Random isotopes in a harmonic square lattice: the zero-point energy

Atoms of mass 1 on an infinite square lattice move in two dimensions. A spring along the unit vector d costs ½K(d·(x_i − x_j))², with K = 3 to first neighbours (2 springs per atom) and K = 1 to second neighbours (2 springs per atom). Independently, with probability 1/2, each atom has its mass multiplied by 1/2.
Bound the quantum ground-state energy per atom, e, with ħ = 1.

Bounds and ranges, including those in percent, are rounded outwards (lower ends down, upper ends up). Gaps and other percentages come from the printed bounds.

Let ξ = 1 or 2 be the factor on an atom's inverse mass, so that ξ_k = ⟨ξᵏ⟩ = 3/2, 5/2, 9/2, 17/2, 33/2. With D the force-constant matrix in mass-weighted coordinates, e = ½ tr √D per atom. This is 2.68239 to 2.68270 if every ξ = 1, and 3.79347 to 3.79391 if every ξ = 2. It is jointly concave in the ξ's and, as a trace norm, jointly convex in their square roots. By Jensen's inequality, the uniform crystal with ξ = 3/2 gives e ≤ 3.2857, and that with ξ = 1.457 ≤ ⟨√ξ⟩² gives e ≥ 3.2378. The latter is also the energy of two pure domains, up to rounding, and in that form e ≥ 1/2 × 2.68239 + 1/2 × 3.79347 ≥ 3.2379.

At most μ₀ = 2 modes per atom can have ω > 0. The moments μ_k = tr Dᵏ per atom are sums over closed walks on the atoms. Staying has the matrix weight Σ K ddᵀ/m, and stepping along a spring −K ddᵀ/m. Using one atom j times brings a factor ξ_j:
μ₁ = 16ξ₁ = 24
μ₂ = 128ξ₂ + 40ξ₁² = 410
μ₃ = 1024ξ₃ + 960ξ₁ξ₂ = 8208
μ₄ = 8192ξ₄ + 10240ξ₁ξ₃ + 5448ξ₂² + 944ξ₁²ξ₂ + 108ξ₁⁴ = 714635/4
μ₅ = 65536ξ₅ + 102400ξ₁ξ₄ + 115520ξ₂ξ₃ + 18880ξ₁²ξ₃ + 18880ξ₁ξ₂² + 4320ξ₁³ξ₂ − 90ξ₁⁵ = 65447529/16

Now 2e sums ω over the modes, and μ_k sums ω²ᵏ. By Hölder's inequality, e ≤ ½√(μ₀μ₁) ≤ 3.4642 and e ≥ ½√(μ₁³/μ₂) ≥ 2.9033. Polynomials that are nonnegative for ω ≥ 0 and have no odd power beyond ω, summed over the modes, do better:
(ω − 2)²(ω − 5)²(ω² + 14ω + 59) = ω⁶ − 68ω⁴ + 2211ω² − 6860ω + 5900 ≥ 0, so 13720e ≤ 5900μ₀ + 2211μ₁ − 68μ₂ + μ₃, or e ≤ 3.2939.
ω(ω − 3)²(ω − 5)²(79ω³ + 1264ω² + 7201ω + 15360) = 79ω⁸ − 5597ω⁶ + 145549ω⁴ − 2066175ω² + 3456000ω ≥ 0, so 6912000e ≥ 2066175μ₁ − 145549μ₂ + 5597μ₃ − 79μ₄, or e ≥ 3.1451.

Such polynomials with n double roots need the moments up to μ_2n, and the best roots are Gauss nodes. The moments are exact, from an expansion in the fluctuations of ξ with the listed number of terms.
n | μ_2n/μ_(2n−1) | terms | e ≥ | e ≤ | gap/upper bound | seconds from n − 1 to n
2 | 21.8 | 966 | 3.149 | 3.279 | 4.0% | 0.005
3 | 23.7 | 7846 | 3.204 | 3.255 | 1.6% | 0.02
4 | 24.8 | 58764 | 3.2234 | 3.2476 | 0.75% | 0.1
5 | 25.5 | 413848 | 3.2307 | 3.2447 | 0.43% | 1
6 | 26.0 | 2859212 | 3.2348 | 3.2434 | 0.27% | 8
The moments haven't caught up with the lower bound from uniform crystals, and 3.2379 ≤ e ≤ 3.2434.

The random mixture lies at most 0.17% above two pure domains. At other probabilities, with n = 5 or the domains for the lower bound:
probability | μ₁ | μ₂ | e ≥ | e ≤ | excess over domains
0.1 | 17.6 | 214.8 | 2.7934 (domains) | 2.7982 | at most 0.17%
0.25 | 20 | 286.5 | 2.9601 (domains) | 2.9661 | at most 0.21%
0.75 | 28 | 538.5 | 3.5157 (domains) | 3.5216 | at most 0.17%
0.9 | 30.4 | 618 | 3.6823 (domains) | 3.6868 | at most 0.13%